Two bosons on a ring with a barrier

Two bosons (ħ = m = 1) move in the continuum on a ring of circumference 10, with −5 ≤ x ≤ 5, in the potential v(x) = 0.2χ[−0.25, 0.25], where χ is 1 on its interval and 0 elsewhere. They have the Gaussian repulsion w(r) = 4 exp(−r²) along the chord r = (10/π)|sin(πΔx/10)|. E is the lowest level without flux. What does a flux Φ of half a quantum do?

Bounds, including those on one-particle levels, are rounded outwards (lower ones down, upper ones up). Gaps come from the printed numbers.

The lowest one-particle levels are:
Φ | orbital | free wavenumber | energy to first order in v | certified at least
0 | 1 | 0 | 0 + 0.010 | 0.008
0 | 2, 3 | ±(1/5)π | 0.197 + 0.010 ± 0.010 | 0.197, 0.216
0 | 4, 5 | ±(2/5)π | 0.790 + 0.010 ± 0.009 | 0.790, 0.809
½ | 1, 2 | ±(1/10)π | 0.049 + 0.010 ± 0.010 | 0.049, 0.067
Dropping w gives E ≥ 2 × 0.008 = 0.016.

A preliminary trial state gives E ≤ 0.16. Bazley's inequality w ≥ P[P(w + c)⁻¹P]⁻¹P − c holds for any projection P and shift c > 0. If P keeps the orbital products with energy under the cutoff 0.16 + c, all others stay at or above 0.16, and a finite matrix gives the bound. For the orbitals (1,1) alone, ⟨w⟩ ≈ 0.740 would become 1/23.97 − 0.02 ≈ 0.022 at c = 0.02. The cutoff 0.18 keeps one state and gives 0.039. The final trial state's main configurations in the first eight orbitals have these uncertified weights.
orbitals | energy | in that matrix's lowest state | in the final trial state
(1,1) | 2 × 0.008 = 0.016 | 1.0000 | 0.7231
(2,2) | 2 × 0.197 = 0.394 | left out | 0.1512
(3,3) | 2 × 0.216 = 0.432 | left out | 0.1160
(1,3) | 0.008 + 0.216 = 0.224 | left out | 0.0082
(4,4) | 2 × 0.790 = 1.580 | left out | 0.0007
(5,5) | 2 × 0.809 = 1.618 | left out | 0.0007
all others | – | under 0.0005 | 0.0001

Rayleigh–Ritz gives upper bounds, and gaps are relative to w's effect, 0.143.
c | cutoff | states | lower | upper | gap | time
0.02 | 0.18 | 1 | 0.03 | 0.76 | 510% | 20 ms
0.2 | 0.36 | 3 | 0.12 | 0.75 | 441% | 20 ms
0.7 | 0.86 | 8 | 0.1559 | 0.1614 | 3.8% | 20 ms
3 | 3.16 | 25 | 0.15865 | 0.15896 | 0.22% | 20 ms
10 | 10.16 | 86 | 0.158800 | 0.158813 | 0.0091% | 30 ms
At the fixed cutoff 3.16, c = 0.15 gives 0.15753, c = 1.5 gives 0.15850, c = 3 gives 0.15865 and c = 3.3 gives only the omitted states' 3.16 − 3.3 = −0.14. Altogether 0.158800 ≤ E ≤ 0.158813.

The same method encloses the other state.
state | bound without w | main orbitals and weight | lower | upper | minus E
lowest level at Φ = ½ | 0.098 | (1,1), 39% | 0.246337 | 0.246349 | [0.087524, 0.087549]
The flux raises the ground state by between 0.087524 and 0.087549.

Other repulsions give:
w | ground state at Φ = 0 | at Φ = ½ | shift
0.4 exp(−r²) | [0.07083, 0.07084] | [0.16208, 0.16209] | [0.09124, 0.09126]
exp(−r²) | [0.10848, 0.10849] | [0.19845, 0.19846] | [0.08996, 0.08998]
2 exp(−r²) | [0.13554, 0.13555] | [0.22409, 0.22410] | [0.08854, 0.08856]
6 exp(−r²) | [0.17162, 0.17163] | [0.25871, 0.25872] | [0.08708, 0.08710]